Bazley's projection for a perturbed oscillator on the line

(a) A particle on the line has H = −d²/dx² + V with V = V₀ + P, V₀ = x² and P = 2/(x⁴ + 2) (ħ²/2m = 1). E₀ is its lowest energy. Bound E₀ from below using only matrix elements of 1/P.
(b) E₀ is its lowest energy among odd states. The rest is as in (a).

Bounds are rounded outwards (lower ones down, upper ones up). Gaps and percentages come from the rounded numbers as printed.

(a) The ground state has no node, so work among even states. By symmetry all formulas are written for x > 0.

With V₀ alone the levels are eₙ = 4n + 1, so E₀ ≥ 1. As P > 0, Cauchy–Schwarz gives P ≥ Σ|φᵢ⟩(M⁻¹)ᵢⱼ⟨φⱼ| over the first few eigenfunctions, with Mᵢⱼ = (φᵢ, φⱼ/P). This leaves all other levels unmoved. Here 1/P = x⁴/2 + 1. In units of ‖φ₀‖², integrals are averages over e^(−x²), with ⟨xⁿ⁺²⟩/⟨xⁿ⟩ = (n + 1)/2.

Start with φ₀ = e^(−x²/2):
  M₀₀ = ⟨1 + x⁴/2⟩ = 1 + 3/8 = 11/8
The lowest level moves to 1 + 8/11 = 19/11, which is under e₁ = 5 and so bounds E₀.

Add φ₁ = (1 − 2x²)e^(−x²/2), of energy 5 and squared norm 2:
  M₀₁ = ⟨1 − 2x² + x⁴/2 − x⁶⟩ = 1 − 1 + 3/8 − 15/8 = −3/2
  M₁₁ = ⟨1 − 4x² + 9x⁴/2 − 2x⁶ + 2x⁸⟩ = 1 − 2 + 27/8 − 15/4 + 105/8 = 47/4
On this span the operator is diag(e) + M⁻¹diag(‖φ‖²) = [[821/445, 96/445], [48/445, 2313/445]]. Its characteristic equation 445E² − 3134E + 4257 = 0 has no root below 1.838, which is under e₂ = 9 and so bounds E₀.

Upper bound. Take ψ = (2 + 2x² + x⁴ + x⁶)φ with φ = e^(−3x²/2), where the prefactor cancels the denominator of P. Averaging over the normalized φ², ⟨xⁿ⁺²⟩/⟨xⁿ⟩ = (n + 1)/6, so ⟨x²⟩ = 1/6, ⟨x⁴⟩ = 1/12, ⟨x⁶⟩ = 5/72, ⟨x⁸⟩ = 35/432, ⟨x¹⁰⟩ = 35/288, ⟨x¹²⟩ = 385/1728 and ⟨x¹⁴⟩ = 5005/10368. Then
  norm = ⟨x¹² + 2x¹⁰ + 5x⁸ + 8x⁶ + 8x⁴ + 8x² + 4⟩ = 385/1728 + 35/144 + 175/432 + 5/9 + 2/3 + 4/3 + 4 = 12833/1728
  kinetic = ⟨9x¹⁴ − 18x¹² + 21x¹⁰ − 8x⁶ + 8x⁴ + 4x²⟩ = 5005/1152 − 385/96 + 245/96 − 5/9 + 2/3 + 2/3 = 469/128
  potential = ⟨x¹⁴ + 2x¹² + 5x¹⁰ + 10x⁸ + 12x⁶ + 14x⁴ + 12x² + 4⟩ = 5005/10368 + 385/864 + 175/288 + 175/216 + 5/6 + 7/6 + 2 + 4 = 107269/10368
and E₀ ≤ (469/128 + 107269/10368)/(12833/1728) = 72629/38499 < 1.887.

So 1.838 ≤ E₀ ≤ 1.887, a gap of 5.7% of the shift that P causes (0.853). Numerically (uncertified) E₀ ≈ 1.8527. On the same scale the lower bounds 1.000, 1.727 and 1.838 miss it by 100%, 15% and 1.7%, and the upper by 4.0%.

(b) Writing ψ = xf(|x|) makes f a radial function in 3 dimensions, with ∇²f = f″ + 2f′/x and weight x². Below, x stands for |x|.

With V₀ alone the levels are eₙ = 4n + 3, so E₀ ≥ 3. Here 1/P = x⁴/2 + 1. In units of ‖φ₀‖², integrals are averages over e^(−x²), with ⟨xⁿ⁺²⟩/⟨xⁿ⟩ = (n + 3)/2.

Start with φ₀ = e^(−x²/2):
  M₀₀ = ⟨1 + x⁴/2⟩ = 1 + 15/8 = 23/8
The lowest level moves to 3 + 8/23 = 77/23, which is under e₁ = 7 and so bounds E₀.

Add φ₁ = (1 − 2x²/3)e^(−x²/2), of energy 7 and squared norm 2/3:
  M₀₁ = ⟨1 − 2x²/3 + x⁴/2 − x⁶/3⟩ = 1 − 1 + 15/8 − 35/8 = −5/2
  M₁₁ = ⟨1 − 4x²/3 + 17x⁴/18 − 2x⁶/3 + 2x⁸/9⟩ = 1 − 2 + 85/24 − 35/4 + 105/8 = 83/12
On this span the operator is diag(e) + M⁻¹diag(‖φ‖²) = [[4591/1309, 160/1309], [240/1309, 9347/1309]]. Its characteristic equation 1309E² − 13938E + 32753 = 0 has no root below 3.501, which is under e₂ = 11 and so bounds E₀.

Upper bound. Take f = (2 + x⁴)φ with φ = e^(−x²), where the prefactor cancels the denominator of P. Averaging over the normalized φ², ⟨xⁿ⁺²⟩/⟨xⁿ⟩ = (n + 3)/4, so ⟨x²⟩ = 3/4, ⟨x⁴⟩ = 15/16, ⟨x⁶⟩ = 105/64, ⟨x⁸⟩ = 945/256 and ⟨x¹⁰⟩ = 10395/1024. Then
  norm = ⟨x⁸ + 4x⁴ + 4⟩ = 945/256 + 15/4 + 4 = 2929/256
  kinetic = ⟨4x¹⁰ − 16x⁸ + 32x⁶ − 32x⁴ + 16x²⟩ = 10395/256 − 945/16 + 105/2 − 30 + 12 = 4107/256
  potential = ⟨x¹⁰ + 4x⁶ + 2x⁴ + 4x² + 4⟩ = 10395/1024 + 105/16 + 15/8 + 3 + 4 = 26203/1024
and E₀ ≤ (4107/256 + 26203/1024)/(2929/256) = 42631/11716 < 3.639.

So 3.501 ≤ E₀ ≤ 3.639, a gap of 25% of the shift that P causes (0.556). Numerically (uncertified) E₀ ≈ 3.5562. On the same scale the lower bounds 3.000, 3.347 and 3.501 miss it by 100%, 38% and 9.9%, and the upper by 15%.